Ground-state bootstrap of coupled anharmonic modes

On the whole of ℝ³, with ħ = 1, H = ½(p_x² + p_y² + p_z²) + V and
  V = x² + 0.25x⁴ − 0.5y² + 0.5y⁴ − z² + z⁴ − 0.25x²y² − xyz.
Bound the ground energy E₀ on both sides.

Bounds, including derived ones, are rounded outwards (lower ones down, upper ones up). Widths and growth factors come from the printed numbers, and keep two significant digits.

The ground state is invariant under (y, z) → (−y, −z) and (x, z) → (−x, −z). The partial derivatives of V are
  V_x = x³ − 0.5xy² − yz + 2x
  V_y = −0.5x²y + 2y³ − xz − y
  V_z = 4z³ − xy − 2z
Stationarity, ⟨[H, O]⟩ = 0, gives
  O = xp_x: ⟨p_x²⟩ = ⟨x⁴⟩ − 0.5⟨x²y²⟩ − ⟨xyz⟩ + 2⟨x²⟩
  O = yp_y: ⟨p_y²⟩ = −0.5⟨x²y²⟩ + 2⟨y⁴⟩ − ⟨xyz⟩ − ⟨y²⟩
  O = zp_z: ⟨p_z²⟩ = 4⟨z⁴⟩ − ⟨xyz⟩ − 2⟨z²⟩
So E₀ = ⟨ε⟩, with ε = 0.75x⁴ − 0.75x²y² + 1.5y⁴ + 3z⁴ − 2.5xyz + 2x² − y² − 2z².

Every state has ⟨O†O⟩ ≥ 0, and the ground state also has ⟨O†[H, O]⟩ ≥ 0, as O cannot lower its energy. For O = ∂_x + W, with a polynomial W, these are ⟨P⟩ ≥ 0 and ⟨N⟩ ≥ 0, where
  P = xV_x + W² − W_x, N = ½V_xx − 2WV_x + 0.5|∇W|², and likewise in the other variables.

From below:
  O = ∂_x + 1.3x − 0.4yz: P₁ = x⁴ − 0.5x²y² + 0.16y²z² − 2.04xyz + 3.69x² − 1.3
  O = ∂_y + 0.6y − 0.4xz: P₂ = −0.5x²y² + 0.16x²z² + 2y⁴ − 1.48xyz − 0.64y² − 0.6
  O = ∂_z + 0.8z − 0.4xy: P₃ = 0.16x²y² + 4z⁴ − 1.64xyz − 1.36z² − 0.8
  ε − 0.5P₁ − 0.5P₂ − 0.5P₃ = 0.25x⁴ − 0.33x²y² − 0.08x²z² + 0.5y⁴ − 0.08y²z² + z⁴ + 0.08xyz + 0.155x² − 0.68y² − 1.32z² + 1.35
This equals 0.55 + Σ vᵀGv, where the positive pivots of G's Gaussian elimination show that it is a sum of squares:
  v = (z², y², x², 1), G = [1, −0.06, −0.04, −0.66; −0.06, 0.5, −0.165, −0.34; −0.04, −0.165, 0.25, 0.0525; −0.66, −0.34, 0.0525, 0.8], pivots ≈ 1.0, 0.50, 0.19, 0.020
  v = (yz, x), G = [0.04, 0.04; 0.04, 0.05], pivots ≈ 0.040, 0.010
Hence E₀ ≥ 0.55.

From above:
  O = ∂_x + 2.1x: N₄ = −4.2x⁴ + 2.1x²y² + 4.2xyz − 6.9x² − 0.25y² + 3.205
  O = ∂_y + 2.9y: N₅ = 2.9x²y² − 11.6y⁴ + 5.8xyz − 0.25x² + 8.8y² + 3.705
  O = ∂_z + 3.5z: N₆ = −28z⁴ + 7xyz + 20z² + 5.125
  −ε − 0.25N₄ − 0.14N₅ − 0.11N₆ = 0.3x⁴ − 0.181x²y² + 0.124y⁴ + 0.08z⁴ − 0.132xyz − 0.24x² − 0.1695y² − 0.2z² − 1.8837
This equals −2.43 + Σ vᵀGv:
  v = (z², y², x², 1), G = [0.08, 0, −0.0325, −0.1; 0, 0.124, −0.0905, −0.11975; −0.0325, −0.0905, 0.3, −0.12; −0.1, −0.11975, −0.12, 0.5463], pivots ≈ 0.080, 0.12, 0.22, 0.027
  v = (xz, y), G = [0.065, −0.066; −0.066, 0.07], pivots ≈ 0.065, 0.0030
Hence E₀ ≤ 2.43.

Give weight 1 to x, y and z and weight 2 to each momentum. Both conditions, for all O up to a total weight, and stationarity, for products of two such O, form a semidefinite program in the moments. Its least and greatest ⟨H⟩ bound E₀, and its duals are checked exactly. The width between the bounds is relative to the zero-point energy, E₀ − min V ≈ 1.87.

constraints | free moments | lower | upper | width | seconds
⟨V⟩ with position moments only | 10 | −0.4673 | none | — | 0.05
weight 2, without ⟨O†[H, O]⟩ ≥ 0 | 10 | 0.63 | none | — | 0.06
weight 2 (13 operators) | 13 | 0.63 | 2.35 | 0.92 | 0.09
weight 3 (32 operators) | 35 | 1.381 | 1.59 | 0.11 | 0.2
weight 4 (71 operators) | 71 | 1.39837 | 1.4057 | 0.0039 | 1
weight 5 (140 operators) | 142 | 1.3985341 | 1.398568 | 1.8×10⁻⁵ | 10
weight 6 (259 operators) | 245 | 1.39853551 | 1.39853579 | 1.5×10⁻⁷ | 94

Trial states give E₀ ≤ 1.415 (Hartree product) and E₀ ≤ 1.39853555 (24 oscillator states a variable). The bootstrap's upper bound passes the first at weight 4.

With constraints left out at weight 4, each bound's distance from the opposite end of the best interval, [1.39853551, 1.39853555], grows by the factor in brackets:

restriction | lower | upper
no product of two momenta | 1.3973 (×7.5) | 1.4069 (×1.2)
no O above weight 2 mixes three variables | 1.39832 (×1.3) | 1.4070 (×1.2)
⟨O†O⟩ only without momenta | 0.86 (×3300) | 1.74 (×48)
no O of weight 4 acts on x | 1.3974 (×6.9) | 1.429 (×4.3)
no O of weight 4 acts on z | 1.3897 (×53) | 1.495 (×13)

The same constraints bound other means. The further columns are uncertified.

mean of | certified at weight 4 | a loose optimum at weight 2, without ⟨O†[H, O]⟩ ≥ 0 | Hartree product state
x² | [0.3160, 0.3171] | 0.4210 | 0.31
y² | [0.4746, 0.4825] | 0.88 | 0.47
z² | [0.3844, 0.3913] | 0.70 | 0.38
x²y² | [0.1599, 0.1633] | 0.37 | 0.14
y²z² | [0.1852, 0.1949] | 0.62 | 0.18
x²z² | [0.1244, 0.1274] | 0.30 | 0.12
x⁴ | [0.2866, 0.2885] | 0.1772 | 0.27
p_x² | [0.80713, 0.80804] | 0.67 | 0.82

The loose optimum has ⟨x⁴⟩/⟨x²⟩² = 1.00, as if |x| took a single value, while the true ratio is in [2.850, 2.890]. The covariance of x² and y² is in [0.0068, 0.0134], so they are correlated. The harmonic approximation min V + ½Σω, with min V ≈ −0.467 and ω ≈ 1.09, 1.95, 2.32, gives 2.213, which is provably too high.